Four particles with a Yukawa potential: the lowest level of each permutation symmetry

Four particles of equal mass move in the three-dimensional continuum at zero total momentum, with H = Σpᵢ²/2m + Σv(rᵢⱼ) over 6 pairs and v(r) = −exp(−0.2r)/r. Units are ħ = m = 1. Functions of their positions are sorted by Young diagrams, from the symmetric [4] to the antisymmetric [1,1,1,1]. Bound the bottom E of the spectrum for each diagram. Which orderings follow?

Bounds and ranges are rounded outwards (lower ends down, upper ends up). Gaps come from the printed numbers.

Pairs. At zero total momentum H is the sum over pairs of ap² + v with a = 2/4 (Hall–Post), so an even pair is above that operator's lowest even level, and an odd pair above its lowest odd one (0 if there is none). These are at least −0.3269 and −0.0042. On average, even pairs outnumber odd ones by the diagram's content, Σ(column − row).
Stars. H is also half the sum, over each choice of a central particle, of the others moving independently around it in ap² + v with a = 1/3 (Lévy-Leblond). They must fill its levels as if each column of the diagram were one kind of fermion. Let Fₙ be the sum of the lowest n states; labels such as 1p count the levels within a partial wave. A column of length n then contributes [(4 − n)Fₙ + nFₙ₋₁]/2. The lowest states are at or above −0.5685 (1s), −0.0509 (2s) and −0.0430 (1p ×3).
diagram | content | even, odd pairs | pairs: E ≥
[4] | 6 | 6, 0 | −1.962
[3,1] | 2 | 4, 2 | −1.316
[2,2] | 0 | 3, 3 | −0.994
[2,1,1] | −2 | 2, 4 | −0.671
[1,1,1,1] | −6 | 0, 6 | −0.026
Stars beat pairs for none of these; for [1,1,1,1] they give 2 F₃ ≥ −1.325.

Upper bounds come from one determinant for each column, a product that has exactly that symmetry because the columns fill nested sets of oscillator orbitals, the lowest being exp(−r²/2s), filled in the order x, y, z, xx, xy, xz, yy, …. With Q quanta, their internal kinetic energy is (Q + 4.5)/2s, and their potential energy is a sum of Talmi integrals Iₖ, the means of v in the densities r²ᵏ exp(−r²/2s). As v is concave in r², any tangent α + λr² lies above it, and that solvable problem bounds E from the same side (envelope theory). The gap to the best lower bound is relative to the size of the lower bound. Where no s binds, separated particles give 0.
diagram | Q | ⟨V⟩ | s | E ≤ | envelope: E ≤ | gap
[4] | 0 | 6I₀ | 0.938 | −1.509 | −0.375 | 23%
[3,1] | 1 | 4I₀ + 2I₁ | 1.92 | −0.685 | −0.045 | 48%
[2,2] | 2 | (11/4)I₀ + (5/2)I₁ + (3/4)I₂ | 3.82 | −0.263 | – | 74%
[2,1,1] | 2 | 2I₀ + 4I₁ | 4.23 | −0.207 | – | 69%
[1,1,1,1] | 3 | 6I₁ | – | 0 | – | –

What follows. The bounds order 8 of the 10 pairs of diagrams, through chains of these steps: [4] is below [3,1] and [2,2]; [3,1] is below [2,1,1]; [2,2] and [2,1,1] are below [1,1,1,1]. The step from [4] to [3,1] costs between 0.19 and 1.3.